TM gap above band 4 of a rectangular photonic crystal of round rods, with plane group pg

Light in the plane of an infinite crystal obeys −∇²E = (2πν)² εE, for the field perpendicular to the plane, where ν is 1 over the vacuum wavelength. The cell is spanned by perpendicular vectors of lengths 1 and 1.25. With centres in fractional coordinates, ε = 6 in discs of radius 0.12 centred at (0.05, 0.55) and (0.95, 0.05); ε = 6 in discs of radius 0.08 centred at (1/2, 1/4) and (1/2, 3/4); and ε = 1 elsewhere. Bound max ν₄(k) and min ν₅(k) over the Brillouin zone.

Bounds, including that on |k|, are rounded outwards (lower ones down, upper ones up). So are the percentages that bound gap/midgap, which come from the printed bounds on ν.

Wave vectors are listed in the reciprocal basis, so exp(2πi G·r) is periodic for integers G = (h, j), and |G|² = h² + 0.64j². The discs fill f = 2×π×0.12²/1.25 ≈ 0.07238 and 2×π×0.08²/1.25 ≈ 0.03217 of the cell. So ε has mean 1.523 and Fourier coefficients 5 × Σ f F S, where F = 2J₁(x)/x at x = 2π|G| × radius, and S is the mean of exp(−2πi G·r) over the centres. These are the first few, with each entry calculated from unrounded values:

G | G² | x | F | S | coefficient
(0, 1) | 0.64 | 0.60, 0.40 | 0.955, 0.980 | 0, 0 | 0
(1, 0) | 1 | 0.75, 0.50 | 0.931, 0.969 | 0.951, −1 | 0.164
(1, 1) | 1.64 | 0.97, 0.64 | 0.888, 0.949 | 0.095 + 0.294i, 0 | 0.031 + 0.094i
(0, 2) | 2.56 | 1.21, 0.80 | 0.829, 0.921 | 0.809 − 0.588i, −1 | 0.094 − 0.176i
(1, 2) | 3.56 | 1.42, 0.95 | 0.767, 0.892 | 0.769 − 0.559i, 1 | 0.357 − 0.155i
(2, 0) | 4 | 1.51, 1.01 | 0.741, 0.879 | 0.809, 1 | 0.358
(2, 1) | 4.64 | 1.62, 1.08 | 0.705, 0.860 | 0.182 + 0.559i, 0 | 0.046 + 0.143i

Write [g] for a function's matrix in the kept plane waves. Ritz's method, with [ε], gives upper bounds. By Cauchy–Schwarz, multiplication by a positive g is at least the operator that is [1/g]⁻¹ on those waves and 0 on the rest. Apply that to g = c − ε, with a constant c > 6. The omitted waves then decouple and see ε = c. So replacing [ε] by c − [1/g]⁻¹ gives lower bounds, so long as each omitted wave has |k + G|² ≥ cν².

Symmetry and time reversal leave 1/4 of the zone, a quadrilateral with corners Γ = (0, 0), Y = (0, 1/2), X = (1/2, 0) and S = (1/2, 1/2). There |k| ≤ 0.6404, so c = (least omitted |G| − 0.6404)²/1.04², rounded down, serves up to ν = 1.04. Where a coarse search puts the edges:

waves | next G² | c | ν₄ at X | ν₅ at X | time
15 | 4 | 1.7 | ≤ 0.733, no lower bound | ≤ 0.888, no lower bound | 4 ms
47 | 11.56 | 7.04 | [0.610, 0.706] | [0.782, 0.878] | 13 ms
133 | 35.24 | 25.9 | [0.6918, 0.6985] | [0.8650, 0.8696] | 81 ms
353 | 89.96 | 72.3 | [0.6963, 0.6980] | [0.86808, 0.86898] | 0.95 s

With 353 waves, the symmetry points and corners have:

k | vacuum ν² | ν₄ | ν₅
Γ | 0, 16/25 (×2), 1 (×2) | [0.669, 0.671] | [0.915, 0.917]
Y | 4/25 (×2), 29/25 (×4) | [0.692, 0.694] | [0.970, 0.973]
X | 1/4 (×2), 0.89 (×4) | [0.696, 0.698] | [0.868, 0.869]
S | 0.41 (×4), 1.69 (×4) | [0.538, 0.539] | [0.972, 0.974]

The quadratic form is convex in k. So on a triangle, the top Ritz value in the centre's four lowest states is greatest at a corner, and bounds ν₄ from above. Five triangles give ν₄ ≤ 0.7444:

corners | its ν there
Γ, Y, (1/4, 1/4) | 0.7004, 0.7302, 0.6925
Γ, X, (1/4, 1/4) | 0.7360, 0.7354, 0.7012
(1/4, 1/4), Y, (1/4, 1/2) | 0.6820, 0.7337, 0.6491
(1/4, 1/4), (1/4, 1/2), S | 0.7005, 0.6423, 0.5544
(1/4, 1/4), X, S | 0.6924, 0.7444, 0.5662

For ν₅, take the lower-bound form, replace it by its tangent in k at the centre, and add a large penalty, of rank four, on its own four lowest states there. The least eigenvalue is then at most ν₅², and concave in k, so it's least at a corner. Five triangles give ν₅ ≥ 0.8260:

corners | its ν there
Γ, Y, S | 0.8260, 0.9261, 0.8489
Γ, (1/4, 0), (1/4, 1/4) | 0.8778, 0.8844, 0.8759
(1/4, 0), X, (1/4, 1/4) | 0.8790, 0.8342, 0.8934
(1/4, 1/4), X, (1/2, 1/4) | 0.8933, 0.8372, 0.8939
(1/4, 1/4), (1/2, 1/4), S | 0.8810, 0.8990, 0.9578

Now bisect the worst cell repeatedly, each half keeping its parent's bound if that is better.

triangles | max ν₄ ≤ | min ν₅ ≥ | gap/midgap ≥ | time
2 + 2 | 0.7624 | 0.8039 | 5.2% | 0.7 s
5 + 5 | 0.7444 | 0.8260 | 10.3% | 1.9 s
20 + 20 | 0.7043 | 0.8675 | 20.7% | 6.9 s
80 + 80 | 0.6980 | 0.8680 | 21.7% | 31 s

So 0.6980 < ν < 0.8680 has no TM mode. Conversely ν₄ ≥ 0.6963 at X and ν₅ ≤ 0.86898 there too, which encloses both edges and limits the ratio to 22.1%. Before rounding, the cutoff's uncertainty in those two levels makes up nearly all of the enclosures' combined width. Those two Ritz states hold 62% and 24% of their electric energy where ε = 6.

TE modes fill this gap: band 4 runs from below 0.601 at S to above 0.94 at Y.

With 147 waves and other sizes:

radius | max ν₄ | min ν₅
0.105, 0.065 | [0.746, 0.759] | [0.893, 0.900]
0.115, 0.075 | [0.707, 0.719] | [0.874, 0.881]
0.125, 0.085 | [0.671, 0.681] | [0.850, 0.858]
0.135, 0.095 | [0.644, 0.652] | [0.822, 0.831]

Raising ε anywhere lowers every frequency, so 0.759 < ν < 0.822 stays free of TM modes even if each radius errs independently by up to 0.015.